A Schur complement for the four-state quantum Potts model on an open chain of three sites

The bonds ⟨ij⟩ are 1–2, 2–3. Each site has one of four colours. A bond with equal colours has energy J, and each change of one site's colour has amplitude −h. Enclose the lowest eigenvalue E₀ for
  (a) J = 2; h = 1
  (b) J = −2; h = 1
  (c) J = −3; h = 1 on site 2 and 2 elsewhere

Bounds, including intermediate ones, are rounded outwards (lower ones down, upper ones up). Percentages come from the rounded numbers as printed.

(a) No off-diagonal element is positive, so by Perron–Frobenius some ground state is nonnegative and has every symmetry. Up to the site permutation (1 3), and renaming the colours, the amplitudes (with their weights) are ψ₁ on AAA (4), ψ₂ on AAB (24), ψ₃ on ABA (12), ψ₄ on ABC (24). The weight w counts the configurations that share an amplitude. H is symmetric for the squared norm Σ wψ², and ⟨H⟩ = Σ wψ(Hψ)/Σ wψ². On the amplitudes, H acts as
  (Hψ)₁ = 4ψ₁ − 6ψ₂ − 3ψ₃
  (Hψ)₂ = −ψ₁ − ψ₂ − ψ₃ − 4ψ₄
  (Hψ)₃ = −ψ₁ − 2ψ₂ − 2ψ₃ − 4ψ₄
  (Hψ)₄ = −4ψ₂ − 2ψ₃ − 3ψ₄

Single out ψ₄, which has the lowest diagonal entry. Call its index a, and write Hₐₖ for the coefficient of ψₖ in (Hψ)ₐ. The block Q of the other amplitudes has no positive off-diagonal element. So for any positive vector u, it exceeds the diagonal matrix of the ratios dₖ = (Qu)ₖ/uₖ by a sum of squares. Eliminating those amplitudes then proves H ≥ E, if E is below every dₖ and Σₖ HₐₖHₖₐ/(dₖ − E) ≤ Hₐₐ − E. With u = (1, …, 1) the ratios are −5, −3, −5, and E = −8.37 passes:
  16/(−3 + 8.37) + 8/(−5 + 8.37) ≤ 5.3535 ≤ −3 + 8.37 = 5.37.

With u = (6, 7, 9) the ratios are −15/2, −22/7, −38/9, and E = −8.19 passes:
  16/(−22/7 + 8.19) + 8/(−38/9 + 8.19) ≤ 5.1864 ≤ −3 + 8.19 = 5.19.

For an upper bound, ψ = (3, 4, 5, 5) has Hψ = (−27, −32, −41, −41) and ⟨H⟩ = (−324 − 3072 − 2460 − 4920)/(36 + 384 + 300 + 600) = −449/55 ≤ −8.1636. Second-order perturbation theory, Hₐₐ − Σₖ HₐₖHₖₐ/(Hₖₖ − Hₐₐ), gives −3 − 8 − 8 = −19, provably too low.

Hence −8.19 ≤ E₀ ≤ −8.1636, a gap of 0.32% of the trial energy's depth below the best unsymmetrized configuration (at 0). Numerically (uncertified) E₀ ≈ −8.1658, so the lower bound has 92% of the slack.

(b) Now
  (Hψ)₁ = −4ψ₁ − 6ψ₂ − 3ψ₃
  (Hψ)₂ = −ψ₁ − 5ψ₂ − ψ₃ − 4ψ₄
  (Hψ)₃ = −ψ₁ − 2ψ₂ − 2ψ₃ − 4ψ₄
  (Hψ)₄ = −4ψ₂ − 2ψ₃ − 3ψ₄

Single out ψ₂. With u = (1, …, 1) the ratios are −7, −7, −5, and E = −10.37 passes:
  6/(−7 + 10.37) + 2/(−7 + 10.37) + 16/(−5 + 10.37) ≤ 5.3535 ≤ −5 + 10.37 = 5.37.

With u = (12, 7, 7) the ratios are −23/4, −54/7, −5, and E = −10.22 passes:
  6/(−23/4 + 10.22) + 2/(−54/7 + 10.22) + 16/(−5 + 10.22) ≤ 5.2056 ≤ −5 + 10.22 = 5.22.

For an upper bound, ψ = (5, 4, 3, 3) has Hψ = (−53, −40, −31, −31) and ⟨H⟩ = (−1060 − 3840 − 1116 − 2232)/(100 + 384 + 108 + 216) = −1031/101 ≤ −10.2079. Second-order perturbation theory gives −5 − 6 − 2/3 − 8 ≈ −19.667, provably too low.

Hence −10.22 ≤ E₀ ≤ −10.2079, a gap of 0.19% of the trial energy's depth below the best unsymmetrized configuration (at −4). Numerically E₀ ≈ −10.2131, so the lower bound has 57% of the slack.

(c) Now
  (Hψ)₁ = −6ψ₁ − 12ψ₂ − 3ψ₃
  (Hψ)₂ = −2ψ₁ − 8ψ₂ − 2ψ₃ − 6ψ₄
  (Hψ)₃ = −ψ₁ − 4ψ₂ − 2ψ₃ − 8ψ₄
  (Hψ)₄ = −6ψ₂ − 4ψ₃ − 5ψ₄

Single out ψ₂. With u = (1, …, 1) the ratios are −9, −11, −9, and E = −16.93 passes:
  24/(−9 + 16.93) + 8/(−11 + 16.93) + 36/(−9 + 16.93) ≤ 8.9153 ≤ −8 + 16.93 = 8.93.

With u = (12, 7, 7) the ratios are −31/4, −82/7, −9, and E = −16.82 passes:
  24/(−31/4 + 16.82) + 8/(−82/7 + 16.82) + 36/(−9 + 16.82) ≤ 8.8166 ≤ −8 + 16.82 = 8.82.

For an upper bound, ψ = (5, 4, 3, 3) has Hψ = (−87, −66, −51, −51) and ⟨H⟩ = (−1740 − 6336 − 1836 − 3672)/(100 + 384 + 108 + 216) = −1698/101 ≤ −16.8118. Second-order perturbation theory gives −8 − 12 − 4/3 − 12 ≈ −33.333, provably too low.

Hence −16.82 ≤ E₀ ≤ −16.8118, a gap of 0.076% of the trial energy's depth below the best unsymmetrized configuration (at −6). Numerically E₀ ≈ −16.81826, so the upper bound has 79% of the slack.